Casimir bounds for Cr₁₀ as a 10-site fragment of the honeycomb lattice

All 10 sites are Cr³⁺ (s = 3/2). H = Σ J Sᵢ·Sⱼ over 10 bonds (model values, cm⁻¹):
J = 16 on 1–3, 2–3, 2–5, 3–6, 4–5, 4–7, 5–8, 7–9, 8–10, 9–10
Bound E₀, the lowest of its 1,048,576 energies, by splitting H into solvable pieces.

Bounds are rounded outwards (lower ones down, upper ones up). Gaps, the slack and its shares come from the printed numbers.

If H is a sum of pieces, E₀ is at least the sum of their lowest eigenvalues. S(A) sums the spins on the sites A, so S(A)² = Σ s(s+1) + 2Σ Sᵢ·Sⱼ. Two such spins of sizes a and b, coupled to c (written a ⊗ b → c), have S(A)·S(B) = [c(c+1) − a(a+1) − b(b+1)]/2. Images are under the 4 symmetries generated by (4 8)(7 10) and (1 6).

Minimizing each bond, E₀ ≥ −10×16×(3/2)×(3/2 + 1) = −600. That would need S₃·S(1,2,6) = −3×3.75 = −11.25, below its minimum −8.25.

A star is a site with some of its neighbours. A linear program shares the couplings among stars:
  16 S₃·S(1,2,6) ≥ −16×(3/2)×(9/2 + 1) = −132
  16 S₅·S(2,4,8) ≥ −16×(3/2)×(9/2 + 1) = −132
  16 S₇·S(4,9) ≥ −16×(3/2)×(3 + 1) = −96; likewise S₁₀·S(8,9)
So E₀ ≥ −132 − 132 − 2×96 = −456.

Any state's mean energy bounds E₀ from above. A collinear state with 3, 5, 7, 10 down satisfies every bond and gives −10×36 = −360. In a coupled state Sᵢ acts as gᵢS(A) (projection theorem), with g = 1 at first. Joining A to B adds the energy K times the product S(A)·S(B), where K = Σ J gᵢgⱼ over the bonds between them:
  Align S(1,6) to 3: g = 1/2.
  Align S(4,9) to 3: g = 1/2.
  S(4,9) with S₇, 3 ⊗ 3/2 → 3/2: product (3.75 − 12 − 3.75)/2 = −6, K = 2×16×(1/2) = 16, energy −96; g scales by (12 − 6)/3.75 = 8/5 and −3/5.
  S(4,7,9) with S₈, 3/2 ⊗ 3/2 → 3: product (12 − 3.75 − 3.75)/2 = 2.25, K = 0, energy 0; g scales by 1/2 and 1/2.
  S(4,7,8,9) with S₁₀, 3 ⊗ 3/2 → 3/2: product (3.75 − 12 − 3.75)/2 = −6, K = 16×(1/2) + 16×(2/5) = 14.4, energy −86.4; g scales by (12 − 6)/3.75 = 8/5 and −3/5.
  S₂ with S(4,7,8,9,10), 3/2 ⊗ 3/2 → 3: product (12 − 3.75 − 3.75)/2 = 2.25, K = 0, energy 0; g scales by 1/2 and 1/2.
  S(2,4,7,8,9,10) with S₅, 3 ⊗ 3/2 → 3/2: product (3.75 − 12 − 3.75)/2 = −6, K = 16×(1/2) + 16×(8/25) + 16×(2/5) = 19.52, energy −117.12; g scales by (12 − 6)/3.75 = 8/5 and −3/5.
  S(1,6) with S(2,4,5,7,8,9,10), 3 ⊗ 3/2 → 9/2: product (24.75 − 12 − 3.75)/2 = 4.5, K = 0, energy 0; g scales by (12 + 4.5)/24.75 = 2/3 and 1/3.
  S(1,2,4…10) with S₃, 9/2 ⊗ 3/2 → 3: product (12 − 24.75 − 3.75)/2 = −8.25, K = 2×16×(1/3) + 16×(4/15) = 224/15, energy −123.2.
So E₀ ≤ −96 − 86.4 − 117.12 − 123.2 = −422.72, with S = 3.

method | certified E₀ | relative gap to −440.75
10 bonds | ≥ −600.00 | 36%
+ 14 stars | ≥ −456.00 | 3.5%
+ mixtures of S(A)², S(B)², S(A)·S(B) (1 s) | ≥ −456.00 | 3.5%
SDP, ⟨O†O⟩ ≥ 0 for O linear in the spins (25 moments, <0.1 s) | ≥ −600.01 | 36%
SDP, O quadratic (452 moments, 0.3 s) | ≥ −442.70 | 0.44%
collinear | ≤ −360.00 | 18%
coupled | ≤ −422.72 | 4.1%
matrix-product state (56 multiplets kept, S = 3, 1 s) | ≤ −440.75 | 0

Uncertified ⟨Sᵢ·Sⱼ⟩, averaged over images, in the matrix-product state (coupled state in brackets): −2.79 (−2.75) on 1–3, −2.55 (−2.20) on 2–3, −2.62 (−3.00) on 2–5, −2.63 (−2.16) on 4–5, −2.91 (−3.00) on 4–7, −2.85 (−2.70) on 7–9. The last split's slack, −440.75 + 456 = 15.25, divides among its pieces by how far their means in that state (from unrounded correlations) exceed their minima:
piece | mean | minimum | share with images
16 S₇·S(4,9) | −92.2 | −96 | 50%
16 S₅·S(2,4,8) | −126.25 | −132 | 38%
16 S₃·S(1,2,6) | −130.1 | −132 | 12%